A random-field ferromagnet on the two-leg ladder, repeating every 18 sites

The infinite two-leg ladder consists of the integer points (x, y) with y = 0 or 1, with metric R² = x² + y². Spins σ = ±1 have H = −Σ J σσ′ − Σ η σ, with bonds on the pairs at R² = 1. The couplings have period (9,0). A cell's sites are a (0,0), b (1,0), c (2,0), d (3,0), e (4,0), f (5,0), g (6,0), h (7,0), i (8,0), j (0,1), k (1,1), l (2,1), m (3,1), n (4,1), o (5,1), p (6,1), q (7,1), r (8,1). Two letters name a bond, which may cross into the next cell. Unless listed, J = 1 and η = 0.

Sample 1: η = −1 on a, k, q; η = −2 on b, g, r; η = 2 on h, o; η = −3 on j; η = 3 on e, n.
Sample 2: η = −1 on k; η = 1 on i, j; η = −2 on r; η = 2 on g, l, n; η = −3 on c, d.
Sample 3: η = −1 on e; η = 1 on m; η = −2 on r; η = 2 on b; η = −3 on g, p; η = 3 on j, n.
Sample 4: η = −1 on c, m; η = 1 on e, i, r; η = −2 on q; η = 2 on g, o; η = −3 on k; η = 3 on d, j, n.

Bound each sample's ground-state energy per cell, E₀, over all configurations of the infinite lattice.

Per cell, E = −S + 2W, where S is the sum of the strengths |J| and |η|, and W is that sum over the broken (positive) terms. A path of bonds between opposite fields, written [a…b], must break a bond or an end's field. If such paths are weighted so that those through each term add to at most its strength, their total weight is at most W. Those tried here repeat no letter and have at most 6 terms.

Sample 1 has S = 49. Its shortest candidates have 3 terms ([gh], [hq]), and the best weights give W ≥ 2. Breaking gh, hq in every cell would pay for these, but gives [aih] no break. Allowing up to 4, 5 terms (9, 23 candidates) gives 4, 6.
The certificate puts weight 1 on [gh], [aih], [efg], [opq], [bcde], [klmn]. So E₀ ≥ −49 + 2·6 = −37.
Setting σ = +1 only on d, e, f, m, n, o breaks cd, fg, lm, op, h (a single letter is a field), so W = 6 and E₀ = −37. The shortest paths proved 33% of W. A ground state can break terms with spare strength only at zero density, and here these are ab, aj, bk, cl, dm, en, fo, gp, hq, ir, jk, jr, no, qr, b, e, j, n, o, r.

Sample 2 has S = 44. Its shortest candidates have 3 terms ([cl], [ir], [jk], [jr], [kl]), and the best weights give W ≥ 4. Breaking cl, ir, j, k in every cell would pay for these, but gives [den] no break. Allowing up to 4, 5 terms (9, 32 candidates) gives 6, 7.
The certificate puts weight 1 on [cl], [ir], [jk], [den], [dmn], [cbkl], [gpqr]. So E₀ ≥ −44 + 2·7 = −30.
Setting σ = −1 only on c, d breaks bc, cl, de, dm, k, r, so W = 7 and E₀ = −30. The shortest paths proved 57% of W. Strength is spare on ab, ai, aj, cd, ef, fg, fo, gh, hi, hq, jr, lm, no, op, c, d, g.

Sample 3 has S = 45. Its shortest candidates have 3 terms ([en], [jr]), and the best weights give W ≥ 2. Breaking en, jr in every cell would pay for these, but gives [edm] no break. Allowing up to 4, 5 terms (5, 17 candidates) gives 3, 5.
The certificate puts weight 1 on [jr], [edm], [nop], [gfen], [jair]. So E₀ ≥ −45 + 2·5 = −35.
Setting σ = −1 only on e, f, g, h, i, o, p, q, r breaks ai, de, en, jr, no, so W = 5 and E₀ = −35. The shortest paths proved 40% of W. Strength is spare on ab, bc, bk, cd, cl, fo, gh, gp, hi, hq, jk, kl, lm, mn, pq, qr, b, g, j, n, p.

Sample 4 has S = 50. Its shortest candidates have 3 terms ([cd], [dm], [jk], [mn], [qr]), and the best weights give W ≥ 4. Breaking cd, jk, qr, m in every cell would pay for these, but gives [ghq] no break. Allowing up to 4, 5 terms (16, 38 candidates) gives 5, 7.
The certificate puts weight 1 on [cd], [dm], [jk], [qr], [gpq], [jabk], [klmn]. So E₀ ≥ −50 + 2·7 = −36.
Setting σ = +1 on the whole cell breaks c, k, m, q, so W = 7 and E₀ = −36. The shortest paths proved 57% of W. Strength is spare on ai, bc, cl, de, ef, en, fg, fo, gh, hi, hq, ir, jr, no, op, d, e, g, i, j, n, o.

All this took 0.1 s.